The mixture A₅B₃C₂ in a two-dimensional trap, with Gaussian forces

Five bosons A of mass 1, three bosons B of mass 3 and two bosons C of mass 6 move in ℝ², each with p²/2m + ½mx² (ħ = ω = 1). A pair at distance r has V = exp(−r²) for AA, V = −2 exp(−r²) for AB, V = −0.5 exp(−r²) for AC, V = 0 for BB, V = −2 exp(−r²) for BC and V = exp(−r²) for CC. E is the ground-state energy.

Bounds, including those on the pairs' levels, are rounded outwards (lower ones down, upper ones up). The gap and percentages come from the printed numbers.

The total mass is 5 + 9 + 12 = 26. Post's identity makes H − 1 a sum of pair terms ½wp² + ½kr² + V, with k = mm′/26 and w = (m + m′)²/(26mm′). Bazley's projection certifies their levels.
pair | number | k | w | √(wk) | first order | level ≥
AA | 10 | 1/26 | 2/13 | 0.07692 | 0.0769 + 0.3333 | 0.1897
AB | 15 | 3/26 | 8/39 | 0.1538 | 0.1538 − 0.8571 | −1.1828
AC | 10 | 3/13 | 49/156 | 0.2692 | 0.2692 − 0.2308 | 0.0080
BB | 3 | 9/26 | 2/13 | 0.23077 | 0.2308 + 0 | 0.2307
BC | 6 | 9/13 | 9/52 | 0.3462 | 0.3462 − 1.3333 | −1.1715
CC | 1 | 18/13 | 2/13 | 0.4615 | 0.4615 + 0.7500 | 1.1606
So E ≥ 1 + 10 × 0.1897 − 15 × 1.1828 + 10 × 0.0080 + 3 × 0.2307 − 6 × 1.1715 + 1.1606 = −19.9413.

The internal kinetic energy of A₅, B₃ and C₂ can be reshared, since any normalized mix of pᵢ − P/N, pⱼ − P′/N′ and two species' relative momentum is conjugate to r, with P and P′ their total momenta. A share s from N bosons of total mass M gives like pairs w = 4s/M, and n unlike pairs √w = Σ√(s(N − 1)²/Mn) + √((M + M′)²/26MM′n). A gives 0.04 (was 5/26) to AA, 0.782 (was 9/26) to AB and 0.178 (was 6/13) to AC; B gives 0.559 (was 5/26) to AB, 0.06 (was 9/26) to BB and 0.381 (was 6/13) to BC; C gives 0.245 (was 5/26) to AC, 0.734 (was 9/26) to BC and 0.021 (was 6/13) to CC (1.0 s to optimize).
pair | w, rounded down | √(wk) | first order | level ≥
AA | 0.04 × 4/5 ≥ 0.032000 | 0.03508 | 0.0351 + 0.5230 | 0.1413
AB | [√(0.782 × 16/75) + √(0.559 × 4/135) + √(98/8775)]² ≥ 0.41321 | 0.2184 | 0.2184 − 0.6915 | −0.9013
AC | [√(0.178 × 8/25) + √(0.245 × 1/120) + √(289/15600)]² ≥ 0.17636 | 0.2017 | 0.2017 − 0.2668 | −0.1008
BB | 0.06 × 4/9 ≥ 0.026666 | 0.09608 | 0.0961 + 0 | 0.0960
BC | [√(0.381 × 2/27) + √(0.734 × 1/72) + √(49/1872)]² ≥ 0.18554 | 0.3584 | 0.3584 − 1.3178 | −1.1447
CC | 0.021 × 1/3 ≥ 0.0070000 | 0.0984495 | 0.0984 + 0.9336 | 0.9809
Now E ≥ 1 + 10 × 0.1413 − 15 × 0.9013 − 10 × 0.1008 + 3 × 0.0960 − 6 × 1.1447 + 0.9809 = −17.7138.

From above take exp(−½Σar²), with a = −0.044 for AA, 0.47 for AB, 0.4 for AC, 0.54 for BB, 1.5 for BC and 1.2 for CC. A pair has ⟨r²⟩ = R and ⟨exp(−r²)⟩ = (1 + R)^(−1), where R is its resistance in a network of conductances a. Modes within A have stiffness −5 × 0.044 + 3 × 0.47 + 2 × 0.4 = 1.99, within B have stiffness 5 × 0.47 + 3 × 0.54 + 2 × 1.5 = 6.97 and within C have stiffness 5 × 0.4 + 3 × 1.5 + 2 × 1.2 = 8.9. Energies are rounded up.
pair | R | (1/2)a(1/m + 1/m′) | (1/2)kR | ⟨V⟩ | all such pairs
AA | 2/1.99 ≈ 1.005 | −0.0440 | 0.0194 | 0.4988 | 4.7420
AB | (4/5)/1.99 + (2/3)/6.97 + 1/9.819 ≈ 0.5995 | 0.3134 | 0.0346 | −1.2503 | −13.5345
AC | (4/5)/1.99 + (1/2)/8.9 + 1/7.953 ≈ 0.5839 | 0.2334 | 0.0674 | −0.3156 | −0.1480
BB | 2/6.97 ≈ 0.2869 | 0.1800 | 0.0497 | 0 | 0.6891
BC | (2/3)/6.97 + (1/2)/8.9 + 1/11.55 ≈ 0.2384 | 0.3750 | 0.0826 | −1.6149 | −6.9438
CC | 2/8.9 ≈ 0.2247 | 0.2000 | 0.1556 | 0.8166 | 1.1722
With the centre of mass, E ≤ −13.0230.

So −17.7138 ≤ E ≤ −13.0230. The gap 4.6908 is 13% of the trial state's Σ|⟨V⟩| = 37.4, and resharing closed 32% of Post's. Gaussians of the unrounded widths overshoot the reshared levels by totals of 3.9282 for AA, 0.4534 for AB, 0.0361 for AC, 0.0005 for BB, 0.0093 for BC and 0.0069 for CC, leaving 0.2564 for the trial state's extra kinetic energy and rounding. Attraction wins, as E is below the free 10. Without the trap this state has internal energy −16.210 or less, so some of the atoms bind by themselves.

Changing only AB gives:
V for AB | A's share to AB | Post | reshared | upper
2 exp(−r²) | 0.252 | 4.501 | 4.960 | 12.428
−exp(−r²) | 0.632 | −8.785 | −7.861 | −4.273
−4 exp(−r²) | 0.887 | −44.390 | −39.531 | −33.467